Lower bounds from smaller clusters, for charges (−2, −1, +2, +1) of masses (10, 3, 1, 1)

Four point charges move in continuous three-dimensional space, with H = Σ pᵢ²/2mᵢ + Σᵢ<ⱼ qᵢqⱼ/rᵢⱼ and ħ = 1. Particles 1 to 4 have charges −2, −1, +2, +1 and masses 10, 3, 1, 1. E is the bottom of the spectrum, at zero total momentum. Labels such as 13 name groups of particles. Bound E by splitting H.

Bounds are rounded outwards (lower ones down, upper ones up). Gaps, and percentages of them, come from the printed numbers.

If H is split into pieces, E is at least the sum of their ground energies. An attraction −g/r with kinetic energy νk²/2, where the momentum k is conjugate to the separation, has the ground energy −g²/(2ν). An isolated pair has ν = 1/mᵢ + 1/mⱼ:
attracting pairs | g | ν | energy alone
13 | 4 | 1.1 | −80/11
14 | 2 | 1.1 | −20/11
23 | 2 | 4/3 | −1.5
24 | 1 | 4/3 | −0.375

Drop the repulsions (12, 34) and divide each particle's kinetic energy equally among its attractions. Rounded down, the pairs get ν₁₃ = ν₁₄ = 0.55; ν₂₃ = ν₂₄ = 2/3, so E ≥ −½[16/0.55 + 4/0.55 + 4/(2/3) + 1/(2/3)] ≥ −21.932. Better, particle 1 gives all to 13; 2 gives all to 23; 3 gives 0.86 to 13 and 0.14 to 23; 4 gives 0.67 to 14 and 0.33 to 24. Then ν₁₃ = 0.96; ν₁₄ = 0.67; ν₂₃ = 0.4733; ν₂₄ = 0.33, and E ≥ −½[16/0.96 + 4/0.67 + 4/0.4733 + 1/0.33] ≥ −17.060.

At zero total momentum p₁ can be eliminated, and any combination Σcₙpₙ with cⱼ − cᵢ = 1 (and c₁ = 0) is conjugate to the separation of i and j. A semidefinite program picks
k₁₃ = 0.255p₂ + p₃ + 0.113p₄, ν₁₃ = 1.005
k₁₄ = 0.135p₂ + 0.039p₃ + p₄, ν₁₄ = 0.854
k₂₃ = −0.643p₂ + 0.357p₃ − 0.133p₄, ν₂₃ = 0.726
k₂₄ = −0.326p₂ − 0.038p₃ + 0.674p₄, ν₂₄ = 0.484
To three decimals, Σνk² is 0.433p₂² + 1.1p₃² + 1.1p₄² + 0.2p₂·p₃ + 0.2p₂·p₄ + 0.2p₃·p₄, and twice the kinetic energy is 0.433p₂² + 1.1p₃² + 1.1p₄² + 0.2p₂·p₃ + 0.2p₂·p₄ + 0.2p₃·p₄. Unrounded, the latter minus the former is positive semidefinite. So E ≥ −½[16/1.005 + 4/0.854 + 4/0.726 + 1/0.484] ≥ −14.090.

A triple can also keep part of a repulsion. Each takes a positive part of the kinetic form, which fixes its three ν (rounded here, with their shares of the isolated values; the rest of each is spent in triples that lack that pair). Its energy is at least inf (hφ)/φ for its Hamiltonian h and any φ > 0 (Barta). Here log φ is a polynomial of 255 terms in compactified distances, and Bernstein expansions verify the infimum. With optimized shares:
134: potential −1.68/r₁₃ − 1.94/r₁₄ + 1.92/r₃₄, with ν₁₃ = 0.4541 (41%), ν₁₄ = 0.6565 (60%), ν₃₄ = 0.7181 (36%). Its pair 13 alone would have −3.108, and the triple is above −3.1376.
234: potential −0.08/r₂₃ − 0.5/r₂₄ + 0.08/r₃₄, with ν₂₃ = 0.1407 (11%), ν₂₄ = 0.5430 (41%), ν₃₄ = 0.1623 (8.1%). Its pair 24 alone would have −0.2302, and the triple is above −0.2326.
123: potential −2.32/r₁₃ − 1.92/r₂₃ + 1.94/r₁₂, with ν₁₃ = 0.6458 (59%), ν₂₃ = 0.8596 (64%), ν₁₂ = 0.0815 (19%). Its pair 13 alone would have −4.167, and the triple is above −4.1817.
124: potential −0.06/r₁₄ − 0.5/r₂₄ + 0.06/r₁₂, with ν₁₄ = 0.2457 (22%), ν₂₄ = 0.5631 (42%), ν₁₂ = 0.0650 (15%). Its pair 24 alone would have −0.2220, and the triple is above −0.2231.
So E ≥ −3.1376 − 0.2326 − 4.1817 − 0.2231 ≥ −7.775.

From above, the separately calculated fragments 13 + 24 give E ≤ −7.647, which 200 correlated Gaussians don't improve. Relative to that energy:
pieces | E ≥ | gap | seconds
pairs, equal shares | −21.932 | 187% | –
pairs, tuned shares | −17.060 | 123% | –
pairs, mixed momenta | −14.090 | 84% | 0.05
triples | −7.775 | 1.7% | 77
Thus −7.775 ≤ E ≤ −7.647, from the row for triples. Triples close 98% of the gap that pairs leave.

The rest is uncertified. The triples' own trial energies add up to −7.732, so up to about 34% of their gap comes from bounding them, and the rest from the splitting. With the repulsions dropped, the best triples would give about −13.7. The last column is the loss, relative to |E|, of the best splitting without that triple and its copies.
triple | loss without it
134 | 22%
234 | under 0.5%
123 | 37%
124 | under 0.5%